The spectral gap from a supersymmetric partner

(a) On the line let W = 2x|x| + x/4 and H₋ = −d²/dx² + W² − W′. Its gap Δ is the slowest relaxation rate of the diffusion dX = −2W(X)dt + √2·dB. Bound Δ.
(b) As in (a), with W = 2x|x| + x.
(c) As in (a), with W = 2x|x| + 3x/2.

Bounds are rounded outwards (lower ones down, upper ones up). Percentages come from the rounded numbers as printed.

(a) With Q = d/dx + W, H₋ = Q†Q annihilates the normalizable exp(−∫W). QQ† has the same spectrum without that zero, so Δ is the lowest level of H = QQ† = −d²/dx² + V, with V = W² + W′. V and its ground state are even, so only x > 0 is written. For x > 0, V = 4x⁴ + x³ + x²/16 + 4x + 1/4.

As H = H₋ + 2W′ and
  2W′ − 1/2 = 8x ≥ 0
the Bakry–Émery bound is Δ ≥ 1/2 = 0.5.

For real w(x), integrating ‖ψ′ + wψ‖² by parts gives H = A†A + U, with A = d/dx + w and U = V + w′ − w² (w(0) = 0 leaves no boundary term). As A†A ≥ 0, Δ ≥ inf U, and a number lies under U if the difference can be written with no negative term.

With w = ax, U = 4x⁴ + x³ + (1/16 − a²)x² + 4x + a + 1/4, and inf U is largest near a = 2.90. For w = 23x/8,
  w′ = 23/8 and w² = 529x²/64
  U = 4x⁴ + x³ − 525x²/64 + 4x + 25/8
  U − 31/10 = 4x⁴ + x³ − 525x²/64 + 4x + 1/40 = x(x − 3/4)²(4x + 7) + 3x²/64 + x/16 + 1/40 ≥ 0
so Δ ≥ 31/10 = 3.1.

No orthogonality is needed for an upper bound on the partner. The state ψ = e^(−a²x²/2) has ⟨xⁿ⁺²⟩/⟨xⁿ⟩ = (n + 1)/(2a²) and ⟨x⟩ = 1/(√π·a), and kinetic energy a²/2. So ⟨H⟩ = a²/2 + 3/a⁴ + 1/(√π·a³) + 1/(32a²) + 4/(√π·a) + 1/4, which has a minimum near a = 1.73, and a = 5/3 gives Δ ≤ 25/18 + 243/625 + 27/(125√π) + 9/800 + 12/(5√π) + 1/4 < 3.515.

So 3.100 ≤ Δ ≤ 3.515, a gap of 12% of Δ itself. Numerically (uncertified) Δ ≈ 3.5006. On the same scale the lower bounds 0.500 and 3.100 miss it by 86% and 11%, and the upper by 0.41%.

(b) For x > 0, V = 4x⁴ + 4x³ + x² + 4x + 1.

As H = H₋ + 2W′ and
  2W′ − 2 = 8x ≥ 0
the Bakry–Émery bound is Δ ≥ 2.

With w = ax, U = 4x⁴ + 4x³ + (1 − a²)x² + 4x + a + 1, and inf U is largest near a = 3.38. For w = 17x/5,
  w′ = 17/5 and w² = 289x²/25
  U = 4x⁴ + 4x³ − 264x²/25 + 4x + 22/5
  U − 13/3 = 4x⁴ + 4x³ − 264x²/25 + 4x + 1/15 = x(x − 2/3)²(4x + 28/3) + (8/75)(x − 25/36)² + 37/2430 ≥ 0
so Δ ≥ 13/3 > 4.3333.

The state ψ = e^(−a²x²/2) has ⟨xⁿ⁺²⟩/⟨xⁿ⟩ = (n + 1)/(2a²) and ⟨x⟩ = 1/(√π·a), and kinetic energy a²/2. So ⟨H⟩ = a²/2 + 3/a⁴ + 4/(√π·a³) + 1/(2a²) + 4/(√π·a) + 1, which has a minimum near a = 1.87, and a = 11/6 gives Δ ≤ 121/72 + 3888/14641 + 864/(1331√π) + 18/121 + 24/(11√π) + 1 < 4.6921.

So 4.3333 ≤ Δ ≤ 4.6921, a gap of 7.7% of Δ itself. Numerically (uncertified) Δ ≈ 4.68446. On the same scale the lower bounds 2.0000 and 4.3333 miss it by 57% and 7.5%, and the upper by 0.16%.

(c) For x > 0, V = 4x⁴ + 6x³ + 9x²/4 + 4x + 3/2.

As H = H₋ + 2W′ and
  2W′ − 3 = 8x ≥ 0
the Bakry–Émery bound is Δ ≥ 3.

With w = ax, U = 4x⁴ + 6x³ + (9/4 − a²)x² + 4x + a + 3/2, and inf U is largest near a = 3.74. For w = 15x/4,
  w′ = 15/4 and w² = 225x²/16
  U = 4x⁴ + 6x³ − 189x²/16 + 4x + 21/4
  U − 83/16 = 4x⁴ + 6x³ − 189x²/16 + 4x + 1/16 = x(x − 5/8)²(4x + 11) + (3/8)(x − 19/48)² + 23/6144 ≥ 0
so Δ ≥ 83/16 = 5.1875.

The state ψ = e^(−a²x²/2) has ⟨xⁿ⁺²⟩/⟨xⁿ⟩ = (n + 1)/(2a²) and ⟨x⟩ = 1/(√π·a), and kinetic energy a²/2. So ⟨H⟩ = a²/2 + 3/a⁴ + 6/(√π·a³) + 9/(8a²) + 4/(√π·a) + 3/2, which has a minimum near a = 1.97, and a = 2 gives Δ ≤ 2 + 3/16 + 3/(4√π) + 9/32 + 2/√π + 3/2 < 5.5203.

So 5.1875 ≤ Δ ≤ 5.5203, a gap of 6.0% of Δ itself. Numerically (uncertified) Δ ≈ 5.51394. On the same scale the lower bounds 3.0000 and 5.1875 miss it by 46% and 5.9%, and the upper by 0.12%.